21 particles with the Coulomb repulsion 1/r in a periodic 3D cell

21 identical classical particles lie in a periodic cell of volume 21, which is a 2 : 2 : 1 box. They and their images interact by v(r) = 1/r, in a uniform neutralizing background. Enclose e₀, the least value of the energy per particle e.

Bounds are rounded outwards (lower ones down, upper ones up). Gaps come from the printed bounds.

The edges are 3.476, 3.476, 1.738, and the wave exp(2πik·x) with indices (n₁ n₂ n₃) has k² = q/12.083, where q = n₁² + n₂² + 4n₃². Take Ewald's split v = s + w with s = erfc(√π r)/r, and let a hat denote the Fourier transform. Then e = b + ½ Σ s(r) + ½ Σ m ŵ(k). The first sum is over a particle's partners and images, averaged over particles, and the second over k ≠ 0, with m = |Σ exp(2πik·x)|²/441. The constant is b = [−ŝ(0) − w(0)]/2 = −1.5. Both sums are nonnegative, and a particle's own images give 7.60×10⁻⁶, so e₀ ≥ −1.5000.

A Bravais lattice fits if its reciprocal basis has integer indices with determinant ±21. The best found are:
basis | q | first three r (partners) | ½ Σ s | ½ Σ m ŵ | e, at most
(2 2 −1) (1 0 2) (4 −1 0) | 12, 17, 17 | 1.073 (6), 1.138 (4), 1.367 (4) | 0.02861 | 0.03261 | −1.4387
(0 3 1) (3 0 −1) (1 −3 1) | 13, 13, 14 | 1.024 (2), 1.037 (2), 1.113 (2) | 0.0301 | 0.0335 | −1.4364
(3 0 −1) (2 3 0) (1 0 2) | 13, 13, 17 | 0.954 (2), 1.138 (2), 1.159 (4) | 0.03183 | 0.03408 | −1.4340
(2 2 −1) (3 −2 0) (1 3 1) | 12, 13, 14 | 1.02 (4), 1.089 (2), 1.196 (2) | 0.0317 | 0.0359 | −1.4324
None of 304 numerical descents beats the first.

Following Delsarte and Yudin, move a function g(x) = Σ g_k cos(2πk·x)/21 from the first sum to the second. Both stay nonnegative if g lies below s summed over images and g_k ≥ −ŵ(k), and the bound rises by [g₀ − g(0)]/2. Linear programs find g, and Taylor bounds on boxes prove the inequality. Gaps are relative to the 0.0613 between b and the upper bound. Unused waves have g_k = 0, so their ½ Σ m ŵ is dropped, which is listed for the best trial on the same scale. The relaxed (dual) optimum can give an unused wave an impossible m ≤ −0.002, and the first with k² < 5.5 is named.
q up to | waves | lower bound | gap | dropped | violated | seconds
4 | 14 | −1.4953 | 92% | 53% | m(1 0 1) = −0.31 | 0.1
8 | 50 | −1.4803 | 68% | 53% | m(2 1 1) = −0.13 | 0.2
14 | 118 | −1.4647 | 42% | 18% | m(1 0 2) = −0.032 | 0.3
29 | 348 | −1.4460 | 12% | under 0.1% | m(5 1 1) = −0.19 | 0.6
44 | 622 | −1.4449 | 10% | under 0.1% | m(5 4 1) = −0.063 | 2.3
58 | 950 | −1.4448 | 10% | under 0.1% | m(4 3 3) = −0.0077 | 1.9
So −1.4448 ≤ e₀ ≤ −1.4387.

Some waves of the best certificate, with m averaged over those related by symmetry (uncertified; 0 means zero within the solvers' tolerance):
indices | number | q | k | ŵ | ŵ + g_k | m, relaxed | m, trial
(1 0 0) | 4 | 1 | 0.288 | 2.97 | 2.98 | 0 | 0
(1 1 0) | 4 | 2 | 0.407 | 1.14 | 1.14 | 0 | 0
(0 0 1) | 2 | 4 | 0.575 | 0.340 | 0.323 | 0 | 0
(2 0 1) | 8 | 8 | 0.814 | 0.0601 | 0.0389 | 0 | 0
(2 2 0) | 4 | 8 | 0.814 | 0.0601 | 0.0383 | 0 | 0
(2 1 1) | 16 | 9 | 0.863 | 0.0412 | 0.0216 | 0 | 0
(3 0 0) | 4 | 9 | 0.863 | 0.0412 | 0.0218 | 0 | 0
(3 1 0) | 8 | 10 | 0.910 | 0.0286 | 0.0116 | 0 | 0
(2 2 1) | 8 | 12 | 0.997 | 0.0142 | 0.0013 | 0 | 0.25
(3 0 1) | 8 | 13 | 1.037 | 0.0101 | 0 | 0.030 | 0
(3 2 0) | 8 | 13 | 1.037 | 0.0101 | 0 | 0.012 | 0
(3 1 1) | 16 | 14 | 1.076 | 0.00721 | 0 | 0.27 | 0.13
(0 0 2) | 2 | 16 | 1.151 | 0.00375 | 0 | 0.66 | 0
(4 0 0) | 4 | 16 | 1.151 | 0.00375 | 0 | 0.16 | 0
(1 0 2) | 8 | 17 | 1.186 | 0.00272 | 0 | 0.029 | 0.25
(3 2 1) | 16 | 17 | 1.186 | 0.00272 | 0 | 0.24 | 0.25
(4 1 0) | 8 | 17 | 1.186 | 0.00272 | 0 | 0.14 | 0.25
(1 1 2) | 8 | 18 | 1.221 | 0.00198 | 0 | 0.033 | 0
(3 3 0) | 4 | 18 | 1.221 | 0.00198 | 0 | 0.14 | 0
(2 0 2) | 8 | 20 | 1.287 | 0.00106 | 0 | 0.035 | 0
Over all waves, and from unrounded values, the trial's ½ Σ (ŵ + g_k) m is 58% of the gap, with 21% from (2 2 1), and its pairs' s − g is the rest.

The infinite bcc crystal has e = −1.4442. That lies within the enclosure, so no frustration is proved.